A Landau-level droplet of nine bosons at L = 14 with Gaussian repulsion: bounds from smaller clusters

Nine bosons in the plane are restricted to one Landau level, with orbitals of angular momentum 0, 1, 2, … and total angular momentum L = 14, which leaves 123 states. A pair of relative angular momentum m (even) has the energy V_m = (3/4)^m, as for a Gaussian potential in the lowest level. Bound the least interaction energy E.

Bounds are rounded outwards (lower ones down, upper ones up), the certificate's constant down, and the first term of each S(x) up. Gaps come from the printed numbers.

The energy is Σ V_m n_m, where n_m ≥ 0 is the mean number of pairs with that m, so conditions on the n_m bound it from below. The m of the 36 pairs sum to 9/2 times the part of L that isn't in the centre of mass, so Σ m n_m ≤ 9·14/2 = 63, a mean m ≤ 7/4. The optimum, on the convex hull of V_m, is n₀ = 4.5 and n₂ = 31.5, with V₀ = 1 and V₂ = 9/16, so E ≥ 4.5·1 + 31.5·(9/16) → 22.218.

The guiding-centre structure factor at wave number √x is a mean square. Averaged over directions, that says S(x) = 4.5 exp(x/2) + Σ n_m L_m(x) ≥ 0, with Laguerre's L_m. With the first term rounded up, that optimum has S(1.5) ≈ 9.53 + 4.5·1.000 + 31.5·(−0.875) ≈ −13.5. Imposing it at 19 points up to x = 5 gives 23.271, at n₀ ≈ 10.00, n₂ ≈ 20.50 and n₄ ≈ 5.50 (rounded afterwards). The rounded certificate is V_m ≥ 0.9222 − 0.146 m + 0.0778 L_m(1.5) for m = 0, 2, …, 14, so E ≥ 36·0.9222 − 0.146·63 − 0.0778·9.53 ≥ 23.259. The unrounded certificate, which isn't printed, proves the stronger 23.271.

Clusters give another bound. Let e_k(M) be the least energy of k particles with angular momentum M. Any k of the nine have the same energy per pair as the whole, and a mean internal M ≤ 14(k − 1)/8, so the lower convex hull of e_k over all M ≤ 14 bounds that energy. Only M near the mean are listed, but the hull also takes in the others, bounded by diagonalization or by the hull for k − 1.
k = 3, mean M ≤ 7/2: for M = 0 to 8, e₃ ≥ 3, 3, 2.3437, 2.0156, 1.9028, 1.6823, 1.3439, 1.3439, 1.166. The one internal state at M = 3 has (3 V₀ + 9 V₂)/4. The hull rests on M = 3 and 6, so E ≥ (36/3)·[(5/6)·2.0156 + (1/6)·1.3439] ≥ 22.843.
k = 4, mean M ≤ 21/4: for M = 1 to 10, e₄ ≥ 5.9999, 5.1249, 4.6874, 4.2499, 4.1953, 3.6659, 3.4028, 3.0797, 2.9514, 2.7458. The hull rests on M = 4 and 8, so E ≥ (36/6)·[(11/16)·4.2499 + (5/16)·3.0797] ≥ 23.305.
k = 5, mean M ≤ 7: for M = 2 to 12, e₅ ≥ 8.9062, 8.3593, 7.8124, 7.2656, 6.9985, 6.6182, 6.1297, 5.844, 5.4382, 5.2752, 4.9443. The hull rests on M = 5 and 8, so E ≥ (36/10)·[(1/3)·7.2656 + (2/3)·6.1297] ≥ 23.430.
k = 6, mean M ≤ 35/4: for M = 4 to 13, e₆ ≥ 12.3749, 11.7187, 11.0624, 10.8675, 10.2195, 9.7292, 9.275, 8.9368, 8.4221, 8.3215. The hull rests on M = 6 and 10, so E ≥ (36/15)·[(5/16)·11.0624 + (11/16)·9.275] ≥ 23.600.
k = 7, mean M ≤ 21/2: for M = 6 to 14, e₇ ≥ 16.4062, 15.6406, 15.3252, 14.7031, 14.0692, 13.6018, 13.0345, 12.634, 12.0487. The hull rests on M = 10 and 12, so E ≥ (36/21)·[(3/4)·14.0692 + (1/4)·13.0345] ≥ 23.675.
k = 8, mean M ≤ 49/4: for M = 8 to 14, e₈ ≥ 20.9999, 20.7083, 19.9231, 19.2163, 18.6366, 18.0948, 17.4247. The hull rests on M = 8 and 14, so E ≥ (36/28)·[(7/24)·20.9999 + (17/24)·17.4247] ≥ 23.743.

From above, the best single configuration, in the orbitals 0² 2⁷ (exponents are occupations), has n₀, n₂, …, n₁₄ ≈ 15.88, 12.25, 7.88, 0, 0, 0, 0, 0 and, from all its unrounded n_m, E ≤ 25.258. Diagonalization gives 12.33, 16.65, 6.25, 0.74, 0.04, 0.0005, 4×10⁻⁶, 2×10⁻⁸ and E ≤ 23.807.
bound | largest matrix | E ≥ | gap/23.807 | time
pairs | 1 | 22.218 | 6.7% | –
pairs and S(x) | 1 | 23.271 | 2.3% | 3 ms
k = 3 | 10 | 22.843 | 4.0% | 10 ms
k = 4 | 23 | 23.305 | 2.1% | 10 ms
k = 5 | 47 | 23.430 | 1.6% | 10 ms
k = 6 | 90 | 23.600 | 0.87% | 20 ms
k = 7 | 105 | 23.675 | 0.55% | 20 ms
k = 8 | 116 | 23.743 | 0.27% | 20 ms

For L = 11 to 16, the best of these methods, rerun at each L, put E in [25.757, 25.950], [25.088, 25.135], [24.427, 24.513], [23.743, 23.807], [23.073, 23.190], [22.403, 22.458]. So it falls strictly on reaching L = 12, 13, 14, 15 and 16, where the lowest state can't be a centre-of-mass excitation.